Classical Heisenberg spins on the stretched diamond lattice, with J₁ and J₃

The infinite stretched diamond lattice has sites (0,0,0), (1,1,1), repeated with periods (2,2,0), (2,−2,0) and (2,0,2), with metric R² = x² + y² + 3z². Each site has a classical unit vector S in three dimensions, and H = Σ J Sᵢ·Sⱼ, counting each pair once, with couplings labelled by symmetry class.

class | R² | example | pairs per site
1 | 5 | (0,0,0) to (1,1,1) | 2
3 | 13 | (0,0,0) to (−3,1,1) | 4

Bound the ground-state energy per site, E₀, for (J₁, J₃) = (12, −1), (−10, 3), (6, −1) and (8, −1).

Decimal bounds are rounded outwards (lower ones down, upper ones up). Gaps come from the printed bounds.

The Luttinger–Tisza method relaxes |S| = 1 on every site to ⟨|S|²⟩ = 1 on average. The energy is then a quadratic form in Fourier modes, so E₀ ≥ min λ(k), where λ is the lowest eigenvalue of Λ = ½ Σ J e^(ik·r), summed over the separations r from one sublattice to another. Here k·r = ux + vy + wz, and the sublattices are those of (0,0,0) and (1,1,1). The nonzero upper entries are
Λ₁₂ = 2J₁(cos u cos v cos w − i sin u sin v sin w) + 2J₃(cos 3u cos v cos w + i sin 3u sin v sin w + cos u cos 3v cos w + i sin u sin 3v sin w)

Symmetric points of the zone, with some exact eigenvalues, are:
k₁ = (0°, 0°, 0°): −2J₁ − 4J₃, 2J₁ + 4J₃
k₂ = (90°, 0°, 0°): 0 (×2)
k₃ = (0°, 0°, 90°): 0 (×2)
k₄ = (90°, 0°, 45°): 0 (×2)
k₅ = (45°, 45°, 45°): J₁ − 2J₃, 2J₃ − J₁

For (12, −1), in terms of each class's mean C = ⟨Sᵢ·Sⱼ⟩, the energy per site is E = 24C₁ − 4C₃ ≥ −28. A squared sum of the spins a, b, c, … of a cluster is never negative, and averaging it over the cluster's symmetry images constrains these means. Brackets give the classes of its pairs. Elaborate squares can do better than simple ones, but are listed only where they match the best bound from λ.
On the triangle a (0,0,0), b (1,1,1), c (3,3,1) [ab in class 1; bc in a further class 2, with R² = 8; ac in a further class 5, with R² = 21], ⟨|2a + 3b − c|²⟩ = 14 + 12C₁ − 6C₂ − 4C₅, so 7 + 6C₁ − 3C₂ − 2C₅ ≥ 0. On the parallelogram a (0,0,0), b (2,2,0), c (−1,−1,1), d (1,1,1) [ac, ad, bd in 1; ab, cd in 2; bc in 5], ⟨|3a + b + c + 3d|²⟩ = 20 + 30C₁ + 12C₂ + 2C₅, so 10 + 15C₁ + 6C₂ + C₅ ≥ 0. On the tetrahedron a (0,0,0), b (4,0,0), c (1,−3,1), d (1,1,1) [ad in 1; ac, bd in 3; ab, cd in a further class 4′, with R² = 16; bc in 5], ⟨|3a + b + c + 3d|²⟩ = 20 + 18C₁ + 12C₃ + 12C₄′ + 2C₅, so 10 + 9C₁ + 6C₃ + 6C₄′ + C₅ ≥ 0. On a (0,0,0), b (4,0,0), c (2,2,0), d (3,−1,1), e (1,1,1) [ae, bd, ce in 1; ac, bc, de in 2; ad, be, cd in 3; ab in 4′], ⟨|a − b + 2c − d + 3e|²⟩ = 16 + 20C₁ − 12C₃ − 6C₂ − 2C₄′, so 8 + 10C₁ − 6C₃ − 3C₂ − C₄′ ≥ 0. Adding these four with weights 8, 13, 3 and 18 cancels C₂, C₄′ and C₅ and leaves 360 + 450C₁ − 90C₃ ≥ 0, or L₁ = 4 + 5C₁ − C₃ ≥ 0. So E + 20 = 4L₁ + 4(1 + C₁) ≥ 0.
In floating point, λ = −20, 0, 0, 0, −14 at the symmetric points. The least found is −20, at k₁.
Collinear spins at azimuth k·r + φ on the site at r (one φ for each sublattice), with k = (0°, 0°, 0°), φ = (0°, 180°), all at polar angle 90° (as whenever none is given), have C = (−1, −1) and E = −20. So E₀ = −20. Relative to the size of the upper bound, the gaps were 40% (bonds) and 0 (squares). The lower bound used only ⟨|S|²⟩ = 1, so it holds for every mode. The uniform mode has eigenvalue 20, so at magnetization M, E ≥ −20 + 40M², and a field h ≥ 80, which adds −hM, saturates the spins.

For (−10, 3), E = −20C₁ + 12C₃ ≥ −32.
On the tetrahedron a (0,0,0), b (2,2,0), c (3,−1,1), d (1,1,1) [ad, bd in 1; ab, cd in 2; ac, bc in 3], ⟨|a + b + c − d|²⟩ = 4 − 4C₁ + 4C₃, so L₂ = 1 − C₁ + C₃ ≥ 0. So E + 20 = 12L₂ + 8(1 − C₁) ≥ 0.
Here λ = −8, 0, 0, 0, −16 at the symmetric points. The least found is −49/3, at k = (40.2°, 40.2°, 0°). A grid of N steps along each reciprocal period misses at most B(2π/N)²/8, where B sums bounds on Λ's second derivatives in those phases. With B = 32, the grids N = 8, 64, 8192 (refined only where needed, in interval arithmetic) have the least λ = −16, −16.3279, −16.3333, and so prove E₀ ≥ −18.5, −16.367, −16.3334, in 0.4 s.
Coplanar spins with k = (40.2°, 40.2°, 0°), φ = (0°, 0°) have C = (0.583384, −0.388804) and E ≤ −16.3333. So −16.3334 ≤ E₀ ≤ −16.3333. The gaps were 96% (bonds), 22% (squares) and 0.00061% (Luttinger–Tisza, all from the grid and rounding).

For (6, −1), E = 12C₁ − 4C₃ ≥ −16.
On a (0,0,0), b (−1,−1,1), c (1,1,1), d (2,0,2), e (0,2,2) [ab, ac, cd, ce in 1; bc, de in 2; bd, be in 3; ad, ae in a further class 4, with R² = 16], ⟨|c + d + e − a − b|²⟩ = 5 + 4C₁ − 4C₃ − 4C₄ ≥ 0. On a (2,−2,0), b (0,0,0), c (−1,−1,1), d (1,1,1), e (2,0,2) [bc, bd, de in 1; ab, cd in 2; ac, ad, ce in 3; ae, be in 4], ⟨|2b + c + 2d + e − a|²⟩ = 11 + 16C₁ − 4C₃ + 2C₄ ≥ 0. Adding these two with weights 1 and 2 cancels C₄ and leaves 27 + 36C₁ − 12C₃ ≥ 0, or L₃ = 9 + 12C₁ − 4C₃ ≥ 0. So E + 9 = L₃ ≥ 0.
Here λ = −8, 0, 0, 0, −8 at the symmetric points. The least found is −9, at k = (30°, 30°, 0°).
Coplanar spins with k = (30°, 30°, 0°), φ = (0°, 180°) have C = (−3/4, 0) and E = −9. So E₀ = −9. The gaps were 78% (bonds) and 0 (squares).

For (8, −1), E = 16C₁ − 4C₃ ≥ −20. Better, E + 25/2 = 2L₁ + (1/2)L₃ ≥ 0.
Here λ = −12, 0, 0, 0, −10 at the symmetric points. The least found is −49/4, at k = (20.7°, 20.7°, 0°). With B = 33/2, the grids N = 8, 64, 8192 have the least λ = −12.2426, −12.2479, −49/4, and so prove E₀ ≥ −13.6, −12.268, −12.2501, in 0.5 s.
Coplanar spins with k = (20.7°, 20.7°, 0°), φ = (0°, 180°) have C = (−0.8750555, −0.4377222) and E ≤ −12.2499. So −12.2501 ≤ E₀ ≤ −12.2499. The gaps were 63% (bonds), 2.0% (squares) and 0.0016% (Luttinger–Tisza, all from the grid and rounding).